Raising a lower bound a few operators at a time: one C–S π bond and two lone pairs of thioacetaldehyde with its C2–S bond stretched to 1.90 Å, with one electron removed

Thioacetaldehyde (C₂H₄S, SMILES CC=S, with its heavy atoms numbered from the left), with its C2–S bond stretched from 1.61 to 1.90 Å. Its heavy atoms lie in the xy plane. We keep 6 electrons in 4 atom-centred combinations of RHF/6-31G* orbitals, and freeze the other 26. They are 1 = s(S), 2 = pz(C2), 3 = pz(S), 4 = p(S).

Let a_p and b_p remove an up and a down electron from orbital p, and E_pq = a_p†a_q + b_p†b_q. Then H = Σ h_pq E_pq + ½ Σ (pq|rs) (E_pq E_rs − δ_qr E_ps) is defined by these rounded integrals, with h_pq = h_qp and (pq|rs) = (qp|rs) = (rs|pq). Any others are set to zero. That can drop small repulsion integrals. With that and the rounding, this H is only a model of the active space. Energies are in millihartree.
h11 = −2851, h22 = −1479, h33 = −2329, h44 = −2342, h14 = −1, h23 = −64
(11|11) = 544, (11|22) = 228, (11|33) = 460, (11|44) = 462, (22|22) = 594, (22|33) = 253, (22|44) = 246, (33|33) = 461, (33|44) = 409, (44|44) = 459
(13|13) = 94, (14|14) = 96, (23|23) = 4, (34|34) = 25
(11|23) = −8, (22|23) = −14, (33|23) = −3, (44|23) = −3
(12|13) = −6

Here we take one electron away, and keep the same orbitals and geometry.

E₀ is the lowest energy of this finite-basis H for 5 electrons with total spin 1/2. ⟨H⟩ is linear in the moments γ_pq = ⟨E_pq⟩ and Γ(pq|rs) = ⟨E_pq E_rs⟩ − δ_qr γ_ps, the spin-free one- and two-electron reduced density matrices (RDMs). As H is real, we can take the state to be real, with γ_pq = γ_qp and Γ(pq|rs) = Γ(rs|pq) = Γ(qp|sr). Minimizing ⟨H⟩ over all values of the moments that meet a chosen set of necessary conditions is a semidefinite program, and gives a lower bound (the variational 2-RDM method, or bootstrap).

Our operators are the excitations E_pq, the triplet excitations M_pq = √6 b_p†a_q, the singlet pairs S_pq = b_q a_p + b_p a_q, the triplet pairs T_pq = √6 a_q a_p, the hole pairs S† and T†, and c_p = √2 a_p and c†. The square roots only clear fractions. Averaging a state over all directions of its spin leaves γ and Γ unchanged, so we always do so, for trial states too. Then γ and Γ determine the averages of our operators' products. Normal ordering gives
⟨E_pq†E_rs⟩ = δ_pr γ_qs + Γ(qp|rs)
⟨M_pq†M_rs⟩ = 3δ_pr γ_qs − Γ(qp|rs) − 2Γ(qs|rp)
⟨S_pq†S_rs⟩ = Γ(pr|qs) + Γ(ps|qr)
For holes, add 2δ_pq w_rs + 2δ_rs w_pq − δ_ps w_rq − δ_rq w_ps to each Γ(pq|rs), where w = δ − γ.

The N-representability conditions that we impose are:
- Sum rules, two for the number of electrons and one for the total spin: R = Σ γ_pp − 5, R_pq = Σ_r Γ(pq|rr) − 4γ_pq and V = Σ Γ(pq|qp) + 4 are zero.
- Box bounds: 0 ≤ γ_pp ≤ 2, 0 ≤ Γ(pp|qq) ≤ 4, and any other γ is within ±1 and Γ within ±2.
- ⟨A†A⟩ ≥ 0 for each single operator A above.
- The square O†O has ⟨O†O⟩ ≥ 0 for every real combination O of the operators in a chosen basis, so that their moment matrix ⟨A†B⟩ is positive semidefinite. It has a block for each type of operator, and the constant 1 counts as type E. Complete blocks give the P (S, T), Q (S†, T†) and G (E, M) conditions.

This H is small enough to diagonalize, so we do that first. To make a trial state, we take the main kets of the exact lowest state, and optimize and round their amplitudes. This trial state, which we don't normalize, gives an upper bound. In its kets, pq creates the singlet pair a_p†b_q† + a_q†b_p†, pp creates a_p†b_p†, and a lone p creates a_p†.
ψ = 100|11 33 4⟩ + 48|11 23 4⟩ + 9|11 22 4⟩ + 5|11 34 2⟩
Its energy is U ≈ −8495.940. The orbitals hold 2.00, 0.30, 1.70 and 1.00 electrons. By the gap we mean U minus the lower bound, and by a gain or loss a rise or fall of the lower bound. We also solve with complete blocks beforehand, and use that bound and E₀ to judge our progress and decide when to stop.

We start with the operators that come nearest to annihilating ψ, those whose ⟨A†A⟩ in ψ is under 0.5 times its average over all states with this number and spin:
Block E: E12, E13, E14, E22, E31, E34, E42, E44
Block M: M11, M12, M13, M14, M32, M34, M42
Block S: S12, S22, S24, S44
Block S†: all but S22†, S23† and S24†
Block T: T12, T23, T24
Block T†: all but T24† and T34†
Block c: c2
Block c†: c1†, c3†
The bound is then −8649.2.

At each step we look for single operators or small groups that would rule out the current minimizer, and shortlist them, mainly by cheap estimates that use ψ. We try each candidate by solving again, and keep the one that raises the bound most per operator. Those that we show or work through are picked afterwards: the winner, and a sample that favours large gains and violations. Choices are made before rounding, and ties or very near ties are broken arbitrarily. Gains, losses and computed bounds follow from the rounded gaps, so a very small gain or loss shows as zero. Moments, matrix entries, weights and other diagnostics are each rounded from unrounded values, so they can disagree in the last digits, or show as zero when small. Numbers are computed in floating point unless they are called proved. Proved bounds are rounded outwards, and the windows between them come from the printed numbers. By the minimizer we mean the optimal moments, taken near their analytic centre if they aren't unique.

The dual solution is a certificate: it writes ⟨H⟩ as the bound plus nonnegative terms, such as weighted squares. A term's slack is its value in ψ, so the slacks add up to the gap and show where the bound, or ψ, falls short. In a tight certificate, an operator's square can therefore have a large weight only if the operator nearly annihilates ψ. A certificate's split into squares isn't unique, so squares that we quote in different places can come from different splits. In tables, O combines the new operators, and perhaps some already in the basis, so that its square has a negative average at the minimizer.

Step 1. The gap is 153.3. We try 29 candidates, and show 10.
Slack in each block or other part of the certificate, leaving out any that rounds to zero: box bounds 101, single operators 16, E 1, M 2, S 1, S† 2, T 30.
The off-diagonal moments that lower the minimizer's energy most, relative to ψ, are Γ(14|41) = −2.00 (−1.00 in ψ; coefficient 96 in ⟨H⟩, counting every term with this moment), Γ(22|23) = 2 (0.06 in ψ; coefficient −28 in ⟨H⟩), γ23 = 1 (0.70 in ψ; coefficient −128 in ⟨H⟩) and Γ(11|23) = 2 (1.39 in ψ; coefficient −16 in ⟨H⟩).
add | O | ⟨O†O⟩ | in ψ | gain
E23 | E22 − 0.8 E23 | −4.2 | 0.38 | 65.1
E23, E32 | E22 − 0.9 E23 − 0.9 E32 | −11 | 1.1 | 96.2
M22 | M22 + M32 | −12 | 0.6 | 44.0
M23 | M32 − 0.8 M23 | −7.7 | 3.3 | 8.0
M44 | M14 + M44 | −0.24 | 3.0 | 0.1
S23 | S22 − S23 | −8.0 | 0.37 | 44.0
S33 | S22 + S33 | −8.0 | 3.3 | 8.0
T13 | T12 − 0.6 T13 | −2.5 | 0.24 | 88.6
T24†, T34† | T24† + T34† | −6.0 | 0.81 | 0.1
c3 | c2 − 0.6 c3 | −0.84 | 0.080 | 88.5
We keep T13, which takes a triplet pair from s(S) and pz(S). The operator T13 − 2.4 T12 takes an electron from the antibonding combination of pz(S) and pz(C2), φ3 − 2.4φ2 (where φ_p is orbital p), which holds only 0.016 electrons. So its square averages to only 0.33 in ψ, against 5.1 for T13 alone. The new certificate has T13 in the square of T12 − 0.53 T13, with weight 50.

Step 2. The gap is 64.7. We try 21 candidates, and show 9.
Slack by part: box bounds 52, single operators 1, E 2, M 2, S 1, T 7.
Terms with most slack, taking at most one from each block: 22(2 − Γ(22|23)) has 43.
Off the diagonal, the energy is lowered most by Γ(22|23) = 2 (0.06 in ψ; coefficient −28 in ⟨H⟩), γ23 = 0.83 (0.70 in ψ; coefficient −128 in ⟨H⟩) and Γ(23|23) = −2 (0.13 in ψ; coefficient 4 in ⟨H⟩).
The minimizer has Γ(23|33) = −0.17 (0.64 in ψ; coefficient −6 in ⟨H⟩), γ22 = 0.44, γ23 = 0.83, γ33 = 1.56, Γ(22|33) = 0.44, Γ(23|32) = 0.00 and Γ(33|33) = 1.13. For O = S33† + 0.9 S23†,
⟨O†O⟩ = [4 − 4γ33 + 2Γ(33|33)] + 0.81[2 − γ22 − γ33 + Γ(22|33) + Γ(23|32)] + 1.8[2Γ(23|33) − 2γ23] = 0.02 + 0.36 − 3.60 = −3.22, against 0.29 in ψ.
Adding S23† gains 0.0.
Other candidates:
add | O | ⟨O†O⟩ | in ψ | gain
E23 | E22 − 0.8 E23 | −3.1 | 0.38 | 43.3
E23, E32 | E22 − 0.9 E23 − 0.9 E32 | −10 | 1.1 | 51.1
M22 | M32 + 0.9 M22 | −9.3 | 0.44 | 38.1
M23 | M32 − 0.8 M23 | −6.7 | 3.3 | 6.2
M33 | M32 − 0.9 M33 | −3.9 | 0.44 | 0.0
S23 | S22 − 0.9 S23 | −6.8 | 0.29 | 43.9
S22† | S33† + 0.8 S22† | −5.0 | 2.2 | 7.8
S24† | S34† + 0.5 S24† | −0.64 | 0.032 | 0.0
We keep S23, which takes a singlet pair from pz(C2) and pz(S).

Step 3. The gap is 20.84. We try 25 candidates, and show 9.
Terms with most slack: 4.0(2 + Γ(23|23)) has 9; the square of T12 − 0.53 T13 with weight 50 has 7.
Off the diagonal, the energy is lowered most by γ23 = 0.83 (0.70 in ψ; coefficient −128 in ⟨H⟩), Γ(23|23) = −2 (0.13 in ψ; coefficient 4 in ⟨H⟩) and Γ(11|23) = 1.65 (1.39 in ψ; coefficient −16 in ⟨H⟩).
The minimizer has Γ(23|23) = −2 (0.13 in ψ; coefficient 4 in ⟨H⟩), γ22 = 0.44, γ33 = 1.56, Γ(22|22) = 0.00 and Γ(33|33) = 1.12. For O = S33† + 0.8 S22†,
⟨O†O⟩ = [4 − 4γ33 + 2Γ(33|33)] + 0.64[4 − 4γ22 + 2Γ(22|22)] + 3.2Γ(23|23) = 0.00 + 1.43 − 6.40 = −4.97, against 2.2 in ψ.
Adding S22† would constrain Γ(23|23), whose box-bound term has slack 8.5. It gains 7.80.
Other candidates:
add | O | ⟨O†O⟩ | in ψ | gain
E11, E23, E32 | E32 + 0.8 E23 − 0.5 E11 | −3.7 | 0.56 | 15.32
E23, E32 | E32 + 0.8 E23 | −1.8 | 2.1 | 7.37
E23, E32, E33 | E32 + 0.7 E23 − 0.5 E33 | −3.2 | 0.73 | 15.38
E32 | E32 − 0.7 E44 | −0.22 | 0.11 | 0.00
E32, E33 | E32 − 0.5 E33 | −0.54 | 0.033 | 6.68
M23 | M32 − 0.8 M23 | −6.7 | 3.3 | 6.27
S33 | S22 + 0.8 S33 | −5.0 | 2.2 | 7.91
T24†, T34† | T34† + 0.8 T24† | −0.70 | 0.35 | 0.01
We keep S33, which takes a singlet pair from pz(S). The operator S33 − 2.4 S23 takes an electron from the antibonding combination of pz(S) and pz(C2), φ3 − 2.4φ2, which holds only 0.016 electrons. So its square averages to only 0.024 in ψ, against 2.8 for S33 alone. The new certificate has S33 in the square of S22 − 0.04 S23 + 0.008 S33, with weight 126, and its cross terms with S33 supply all of the coefficient 4 of Γ(23|23) in ⟨H⟩.

If a square averages to −v at the minimizer, forcing it up to zero should raise the bound by about kv²/2, where k is its stiffness. A new operator often gains more than that, since it allows other squares too. One extra solve gives the stiffness of every square: 1/k = gᵀ(∇²Φ)⁻¹g, where g is the gradient of that average with respect to the independent moments, and Φ = −μ Σ log det is the interior-point solver's barrier, summed over the blocks and scalar inequalities, at the central path's point with μ = gap/200. These estimates can be a poor guide, so we leave them out at steps where box bounds account for much of the gap, and out of a step's table, or its set of worked examples, if that has an estimate far above the gap.

Step 4. The gap is 12.93. We try 22 candidates, and show 11.
(a) The minimizer has Γ(23|44) = 2 (0.70 in ψ; coefficient −6 in ⟨H⟩). For A = E44, B = E32, C = E23 and D = E33,
⟨A†A⟩ = γ44 + Γ(44|44) = 1
⟨A†B⟩ = Γ(23|44) = 2, ⟨B†B⟩ = γ22 + Γ(23|32) = 0.44
⟨A†C⟩ = Γ(23|44) = 2, ⟨B†C⟩ = Γ(23|23) = −0.02, ⟨C†C⟩ = γ33 + Γ(23|32) = 1.56
⟨A†D⟩ = Γ(33|44) = 1.56, ⟨B†D⟩ = γ23 + Γ(23|33) = 0.47, ⟨C†D⟩ = Γ(23|33) = −0.36, ⟨D†D⟩ = γ33 + Γ(33|33) = 2.69
So O = A − 0.7B − 0.6C − 0.3D has ⟨O†O⟩ = −4.1, against 0.35 in ψ.
Adding E23, E32 and E33 would give the enlarged matrix the lowest eigenvalue −2.1, whose eigenvector's square has stiffness 0.48, which suggests a gain of 1.1. They gain 7.62, and separately they gain 0.66, 4.73 and 0.01.
(b) The minimizer has Γ(23|33) = −0.36 (0.64 in ψ; coefficient −6 in ⟨H⟩), γ22 = 0.44, γ23 = 0.83, γ33 = 1.56, Γ(22|33) = 0.44, Γ(23|32) = 0.00 and Γ(33|33) = 1.13. For O = M32 − 0.9 M33,
⟨O†O⟩ = [3γ22 − 2Γ(22|33) − Γ(23|32)] + 0.81[3γ33 − 3Γ(33|33)] − 1.8[3γ23 − 3Γ(23|33)] = 0.44 + 1.04 − 6.43 = −4.95, against 0.44 in ψ.
Adding M33 would give eigenvalue −2.7 and stiffness 0.17, so we expect 0.62. It gains 4.81.
(c) For O = S33† + 0.9 S23†,
⟨O†O⟩ = [4 − 4γ33 + 2Γ(33|33)] + 0.81[2 − γ22 − γ33 + Γ(22|33) + Γ(23|32)] + 1.8[2Γ(23|33) − 2γ23] = 0.02 + 0.36 − 4.28 = −3.90, against 0.29 in ψ.
Adding S23† would give eigenvalue −2.2 and stiffness 0.38, so we expect 0.92. It gains 2.76.
Gains from other candidates: E23 → 0.66; E32 → 4.73; E43 → 0.01; M24 → 0.07; M43 → 0.00; M44 → 0.00; S34 → 0.00; T34 → 0.01.
We keep M33, which flips the spin in pz(S). To see why M32 and M33 go together, note that M32|11 22 4⟩ = M33|11 23 4⟩. These kets have amplitudes 9 and 48 in ψ, so they cancel in M32 − 0.19 M33. Its square averages to 0.0056 in ψ, against 0.039 for M32 alone. The new certificate has M33 in the square of M32 − 0.4 M33 − 0.21 M11 + …, with weight 66.

Step 5. The gap is 8.12. We try 24 candidates, and show 10.
(a) The minimizer has γ23 = 0.78 (0.70 in ψ; coefficient −128 in ⟨H⟩), γ33 = 1.62 (1.70 in ψ), Γ(23|23) = 0.02 (0.13 in ψ; coefficient 4 in ⟨H⟩), γ22 = 0.38, Γ(22|33) = 0.34, Γ(23|32) = 0.33, Γ(23|33) = 0.667 and Γ(33|33) = 1.33. For O = M33 − 0.7 M32 + 0.5 M23,
⟨O†O⟩ = [3γ33 − 3Γ(33|33)] + 0.49[3γ22 − 2Γ(22|33) − Γ(23|32)] + 0.25[3γ33 − 2Γ(22|33) − Γ(23|32)] − 1.4[3γ23 − 3Γ(23|33)] − 3Γ(23|33) + 2.1Γ(23|23) = 0.87 + 0.06 + 0.96 − 0.47 − 2.00 + 0.04 = −0.54, against 0.061 in ψ.
Adding M23 would give eigenvalue −0.32 and stiffness 93, so we expect 4.8. It gains 4.66.
(b) The minimizer has Γ(24|43) = 0 (−0.30 in ψ; coefficient 0 in ⟨H⟩), Γ(23|44) = 0.89 (0.70 in ψ; coefficient −6 in ⟨H⟩), Γ(22|44) = 0.43, Γ(24|42) = −0.05, Γ(33|44) = 1.57 and Γ(34|43) = −0.95. For O = S24 − 0.9 S34,
⟨O†O⟩ = [Γ(22|44) + Γ(24|42)] + 0.81[Γ(33|44) + Γ(34|43)] − 1.8[Γ(23|44) + Γ(24|43)] = 0.38 + 0.50 − 1.60 = −0.72, against 0.14 in ψ.
Adding S34 would give eigenvalue −0.40 and stiffness 0.021, so we expect less than 0.01. It gains 0.00. The new minimizer satisfies this square mainly by moving Γ(24|43) from 0 to −0.83.
(c) The minimizer has γ23 = 0.783 (0.70 in ψ; coefficient −128 in ⟨H⟩), Γ(22|23) = 0.011 (0.06 in ψ; coefficient −28 in ⟨H⟩), γ22 = 0.382 and Γ(22|22) = 0.00. For O = M32 − M33 − 0.7 M22,
⟨O†O⟩ = [3γ22 − 2Γ(22|33) − Γ(23|32)] + [3γ33 − 3Γ(33|33)] + 0.49[3γ22 − 3Γ(22|22)] − 2[3γ23 − 3Γ(23|33)] + 4.2Γ(22|23) − 1.4[Γ(22|33) + 2Γ(23|32)] = 0.14 + 0.87 + 0.56 − 0.70 + 0.05 − 1.40 = −0.48, against 0.030 in ψ.
Adding M22 would give eigenvalue −0.20 and stiffness 220, so we expect 4.4. It gains 4.67.
Gains from other candidates: E21 → 0.02; E32 → 4.15; E33 → 0.19; M24 → 0.00; M44 → 0.00; S22† and S23† → 4.71; T24† and T34† → 0.05.
We keep M22, which flips the spin in pz(C2). The sum M22 + M33 is √6 times the spin-lowering operator of pz(C2) and pz(S) together, whose spins largely cancel: its square averages to 0.021 in ψ, against 0.88 for M22 alone. The new certificate has M22 in the square of M32 − 0.78 M11 − 0.51 M33 − 0.3 M22 + …, with weight 49.

Step 6. The gap is 3.45. We try 18 candidates, and show 4.
Off the diagonal, the energy is lowered most by Γ(34|43) = −1.00 (−0.89 in ψ; coefficient 25 in ⟨H⟩), γ23 = 0.714 (0.696 in ψ; coefficient −128 in ⟨H⟩), Γ(11|23) = 1.43 (1.39 in ψ; coefficient −16 in ⟨H⟩) and Γ(22|23) = 0.065 (0.057 in ψ; coefficient −28 in ⟨H⟩).
Gains from some candidates: E43 → 0.00; M23 → 0.05; S23† → 0.04; T24† and T34† → 0.03.
A larger group can help where its members can't. So when progress is slow, we may also add many of a block's operators at once, and repeatedly drop those that the certificate needs least. Of the groups along the way that are small enough for one step (never over 14) and keep over 15% of the gain that the pruning starts with, we take the one that gains most per operator. Blocks that are hardly violated or lack fewer than four operators are left out. A dash means that the operators added gain too little to be worth pruning, or that pruning left no such group.
block | lowest eigenvalue if complete | missing operators | gain from all | group left by pruning | its gain | per operator
E | −0.24 | 9 | 1.51 | E24, E43 | 1.07 | 0.54
M | −0.20 | 7 | 2.85 | M43, M44 | 2.07 | 1.04
S | −0.24 | 4 | 0.02 | – | – | –
We keep M43 and M44.

Step 7. The gap is 1.377. We try 17 candidates, and show 7.
Terms with most slack: the square of M42 − 0.37 M43 + 0.08 M12 + … with weight 25 has 0.59.
(a) The minimizer has γ33 = 1.679 (1.696 in ψ) and Γ(23|33) = 0.650 (0.638 in ψ; coefficient −6 in ⟨H⟩). For A = M33 and B = M23,
⟨A†A⟩ = 3γ33 − 3Γ(33|33) = 0.903
⟨A†B⟩ = −3Γ(23|33) = −1.951, ⟨B†B⟩ = 3γ33 − 2Γ(22|33) − Γ(23|32) = 4.11
So O = A + 0.5B has ⟨O†O⟩ = −0.021, against 0.018 in ψ.
Adding M23 would give eigenvalue −0.031 and stiffness 11, so we expect 0.005. It gains 0.723.
(b) The minimizer has Γ(34|43) = −0.96 (−0.89 in ψ; coefficient 25 in ⟨H⟩) and Γ(33|44) = 1.671 (1.696 in ψ). For A = S34† and B = S24†,
⟨A†A⟩ = 2 − γ33 − γ44 + Γ(33|44) + Γ(34|43) = 0.035
⟨A†B⟩ = −γ23 + Γ(23|44) + Γ(24|43) = −0.267, ⟨B†B⟩ = 2 − γ22 − γ44 + Γ(22|44) + Γ(24|42) = 0.97
So O = A + 0.3B has ⟨O†O⟩ = −0.038, against 0.0078 in ψ.
Adding S24† would give eigenvalue −0.036 and stiffness 250, so we expect 0.16. It gains 0.388.
Gains from other candidates: E24 → 0.610; E32 → 0.028; S14 → 0.003; S22† and S23† → 0.152; S23† → 0.061.
We keep M23, which moves an electron from pz(S) to pz(C2) and flips its spin. The operator M23 + 2.4 M33 puts an electron into the bonding combination of pz(C2) and pz(S), φ2 + 2.4φ3, which already holds 1.98 electrons. So its square averages to only 0.086 in ψ, against 4.2 for M23 alone. The new certificate has M23 in the square of M11 + M32 + 0.66 M22 − 0.47 M33 − 0.43 M23 + …, with weight 42, and its cross terms with M23 supply −70 of the coefficient −128 of γ23 in ⟨H⟩.

Step 8. The gap is 0.654. We try 14 candidates.
Terms with most slack: the square of M42 − 0.38 M43 − 0.04 M12 + … with weight 12 has 0.27; the square of S11† + 0.26 S44† + 0.17 S33† + … with weight 145 has 0.09; the square of E12 + 0.26 E13 − 0.04 E31 + … with weight 155 has 0.07.
As a check, we then solve for each operator not yet in block E, with these gains: the constant → 0.000; E11 → 0.000; E21 → 0.002; E23 → 0.000; E24 → 0.186; E32 → 0.000; E33 → 0.000; E41 → 0.000; E43 → 0.000.
And for each not yet in block M: M21 → 0.004; M24 → 0.000; M31 → 0.050; M41 → 0.023.
And for each not yet in block S†: S22† → 0.007; S23† → 0.036; S24† → 0.285.
And for each not yet in block T†: T24† → 0.020; T34† → 0.018.
The same check in block S gives only gains that round to zero.
The best of these is also the best of our candidates. We keep S24†, which puts a singlet pair into pz(C2) and p(S). The operator S24† + 2.4 S34† puts an electron into the bonding combination of pz(C2) and pz(S), φ2 + 2.4φ3, which already holds 1.98 electrons. So its square averages to only 0.075 in ψ, against 0.90 for S24† alone. The new certificate has S24† in the square of S34† + 0.32 S24† − 0.12 S12† + 0.09 S13†, with weight 15.

With 9 operators added, the bound is −8496.309 and the gap is 0.369. We stop here, because little is left to gain in this way.

To judge what completing one block would gain, we can add up kv²/2 over the negative eigenvectors that it would have at the last minimizer:
block | lowest eigenvalue | Σ kv²/2 | gain
E | −0.0063 | 0.001 | 0.035
M | −0.020 | 0.011 | 0.060
S | −0.00094 | <0.001 | 0.003
S† | −0.023 | <0.001 | 0.036
T | 0.0039 | 0 | 0.000
T† | −0.00088 | 0.010 | 0.024
Completing every block, which gives all of P, Q and G, would leave a gap of 0.279. Adding the T1 and T2 conditions as well, ⟨O†O + OO†⟩ ≥ 0 for every cubic O, would leave 0.082.

A cheaper search takes the candidate with the highest score per operator at each step, without trying the others. Let −v be the lowest eigenvalue that the candidate's block would have at the minimizer, and s the average in ψ of that eigenvector's square. To offset the factors √6, we divide the violations in blocks M, T and T† by 3 before comparing them. From the same start, each score picks up to 9 operators, and stops sooner if it finds no candidate that fits. These are its picks, and the gap after each:
By the violation v: S33 → 145.3; S23 → 101.3; S23† → 34.2; S34 → 34.2; E24 → 13.56; S22† → 3.95; S24† → 1.066; E32 → 1.066; M33 → 1.031.
By the relative violation v/(v + s): S23 → 109.3; S34 → 109.3; T34 → 109.3; E43 → 76.1; T13 → 20.84; S24† → 17.34; E33 → 17.34; the constant → 17.34; E32 → 10.42.
By their product v²/(v + s): S23 → 109.3; S33 → 101.3; S34 → 101.3; S23† → 34.2; E24 → 13.56; S22† → 3.95; S24† → 1.066; M22 and M44 → 0.766.
The search above, which also added many operators at once and pruned them, left 0.369 after 9 operators.

For a proof in whole numbers, we take the conditions that we chose, and leave out operators or split blocks wherever that loses little. We then search for whole numbers near their sum-of-squares certificate for 400⟨H⟩, by lattice reduction and simulated annealing, having found nothing good enough for 40⟨H⟩ or 100⟨H⟩. Each Gram matrix Z below is given by its lower triangle. It is positive semidefinite, since in Gaussian elimination every pivot is positive, and so Σ Z_AB ⟨A†B⟩ ≥ 0.

E12: 48544
E31: −2400 120
Pivots: 48544, 1.3

M11: 37707
M32: 10518 23764
M22: 10642 10760 6019
M33: −11890 −6729 −4826 4875
M23: −9264 −5756 −3937 3792 2984
M14: 0 0 0 133 54 590
M44: 923 1371 686 −494 −410 0 83
Pivots: 37707, 20830, 101, 195, 0.15, 99, 0.002

M13: 13816
M12: −108 8094
M43: 133 54 2
Pivots: 13816, 8093, 0.35

S22: 47760
S23: 8515 6926
S33: −8234 −3925 2536
Pivots: 47760, 5408, 0.14

S11†: 66234
S44†: 9600 16053
S33†: 9400 2500 1427
Pivots: 66234, 14662, 4.7

S34†: 5908
S13†: 399 1618
S24†: 1922 162 626
Pivots: 5908, 1591, 0.08

Single squares, with |O|² = O†O: 40564|S14†|²
Sum rules: −592037 R + 88394 R11 + 40278 R22 − 4322 R23 + 97840 R33 + 58868 R44 + 1059 V
Subtract the averages of all these from 400⟨H⟩. For example, these coefficients of 400⟨H⟩ split as follows:
γ23: −51200 = −64644 (M) − 3844 (S†) + 17288 (sum rules)
Γ(11|23): −6400 = −2076 (M) − 4322 (sum rules) − 2 (remainder)
Γ(12|31): −4800 = −4800 (M)
Γ(13|31): 37600 = 120 (E) + 33744 (M) + 1618 (S†) + 2118 (sum rules)
Γ(14|41): 38400 = −4282 (M) + 40564 (single squares) + 2118 (sum rules)
Γ(23|44): −2400 = −1922 (M) + 3844 (S†) − 4322 (sum rules)
Γ(34|43): 10000 = 1974 (M) + 5908 (S†) + 2118 (sum rules)
The remainder is −3396709 − 910γ11 − 2γ14 − 2Γ(11|23) + 16Γ(44|44), which by the box bounds is at least −3398535.
So E₀ ≥ −3398535/400. The computed bound was −8496.309, so this shorter proof gives up 0.029.

With the trial state, we have proved −8496.338 ≤ E₀ ≤ −8495.939, a window of 0.399. Our earlier diagonalization gave E₀ ≈ −8496.021, so the lower bound is off by 0.317 and the upper by 0.082.